A moment hierarchy for spins 3/2 on a ring of 19

All 19 sites have spin s = 3/2. H = Σ J Sᵢ·Sⱼ over 19 bonds:
J = 1 on the path 1–2–…–19, 1–19
It has 2.7×10¹¹ states and 38 site symmetries. Enclose its ground-state energy E₀.

Bounds are rounded outwards (lower ones down, upper ones up), and μ is rounded up. Gaps and percentages come from the printed bounds.

Luttinger–Tisza. The matrix J has det(x − J) = (x − 2)(x⁹ + x⁸ − 8x⁷ − 7x⁶ + 21x⁵ + 15x⁴ − 20x³ − 10x² + 5x + 1)². Its lowest eigenvalue is about −1.9727 (2-fold), so J + μ ⪰ 0 for μ = 1.973. Then H + ½Σ μSᵢ² is a sum of squares, and E₀ ≥ −½Σ μ s(s+1) = −½(19×1.973×3.75) ≥ −70.289. With s² instead, unentangled states have ⟨H⟩ ≥ −42.173.

Or split H into solvable pieces and their symmetry images, and add up the minima. S(A) sums the spins on the sites A:
  0.5 S₁·S(2,19) ≥ −0.5×(3/2)×(3 + 1) = −3 [19 images]
Pairs in several pieces get their full J: 2×0.5 = 1 on 1–2 (and pairs equivalent by symmetry). So E₀ ≥ −19×3 = −57. Luttinger–Tisza's optimum would make 0.5 S₁·S(2,19) ≈ −3.70, below its minimum.

Matrix-product states of spin 1/2 keeping 10, 30, 100 and 300 multiplets (14 s) certify E₀ ≤ −53.292, −53.420, −53.427 and −53.427. From below, minimize ⟨H⟩ over moments that obey ⟨O†O⟩ ≥ 0 for O in a growing span of operators, and two commutator conditions that any ground state meets. Quadratics are Sᵢ·Sⱼ, Sᵢ×Sⱼ and the symmetric traceless tensors SᵢᵃSⱼᵇ (also with i = j). Gaps are relative to the best trial energy, −53.427:
  the identity and the 19 spins, which is Luttinger–Tisza with the best μ (9 moments, <0.1 s): E₀ ≥ −70.279, gap 32%
  + quadratics on the 19 bonds (52 moments, <0.1 s): E₀ ≥ −54.852, gap 2.7%
  + quadratics on 38 pairs within distance 2 (107 moments, <0.1 s): E₀ ≥ −54.653, gap 2.3%
  + quadratics on all 171 pairs (459 moments, 0.8 s): E₀ ≥ −54.137, gap 1.3%
  + ⟨[H, Sᵢ·Sⱼ×Sₖ]⟩ = 0 (459 moments, 0.7 s): E₀ ≥ −54.114, gap 1.3%
  + ⟨[O†, [H, O]]⟩ ≥ 0 (459 moments, 2 s): E₀ ≥ −54.032, gap 1.1%
  + Sᵢ(Sⱼ·Sₖ) and Sᵢ·Sⱼ×Sₖ on connected sites (619 moments, 2 s): E₀ ≥ −53.829, gap 0.75%
So −2.8332 ≤ E₀/19 ≤ −2.8119. Entanglement gains at least −42.173 + 53.427 = 11.254, and the enclosure's width, 0.402, is 3.6% of that.

The quadratics gain 16.142 in reaching −54.137. That bound falls to −55.009 (5% of the gain lost) without Sᵢ·Sⱼ, falls to −62.920 (54% of the gain lost) without Sᵢ×Sⱼ and falls to −54.150 (under 1% of the gain lost) without the tensors.

Uncertified mean ⟨Sᵢ·Sⱼ⟩ in the last relaxation (trial state in brackets):
  distance 1: −2.83 (−2.81) on 19 pairs like 1–2
  distance 2: 1.82 (1.82) on 19 pairs like 1–3
  distance 3: −1.48 (−1.49) on 19 pairs like 1–4
  distance 4: 1.15 (1.16) on 19 pairs like 1–5
  distance 5: −0.92 (−0.93) on 19 pairs like 1–6
  distance 6: 0.69 (0.70) on 19 pairs like 1–7
  distance 7: −0.49 (−0.49) on 19 pairs like 1–8
  distance 8: 0.29 (0.29) on 19 pairs like 1–9
  distance 9: −0.10 (−0.10) on 19 pairs like 1–10
The pieces' gap of 6.7% arises as the trial state's unrounded correlations give 0.5 S₁·S(2,19) ≈ −2.81 against −3.

With ⟨H⟩ at most the trial energy, quadratics and commutators certify that in any ground state ⟨Sᵢ·Sⱼ⟩, averaged over the 19 pairs like 1–3, is in [1.64, 1.92], out of [−3.75, 2.25]. Likewise S(S+1) ≤ 5.6, so the total spin is at most 3/2.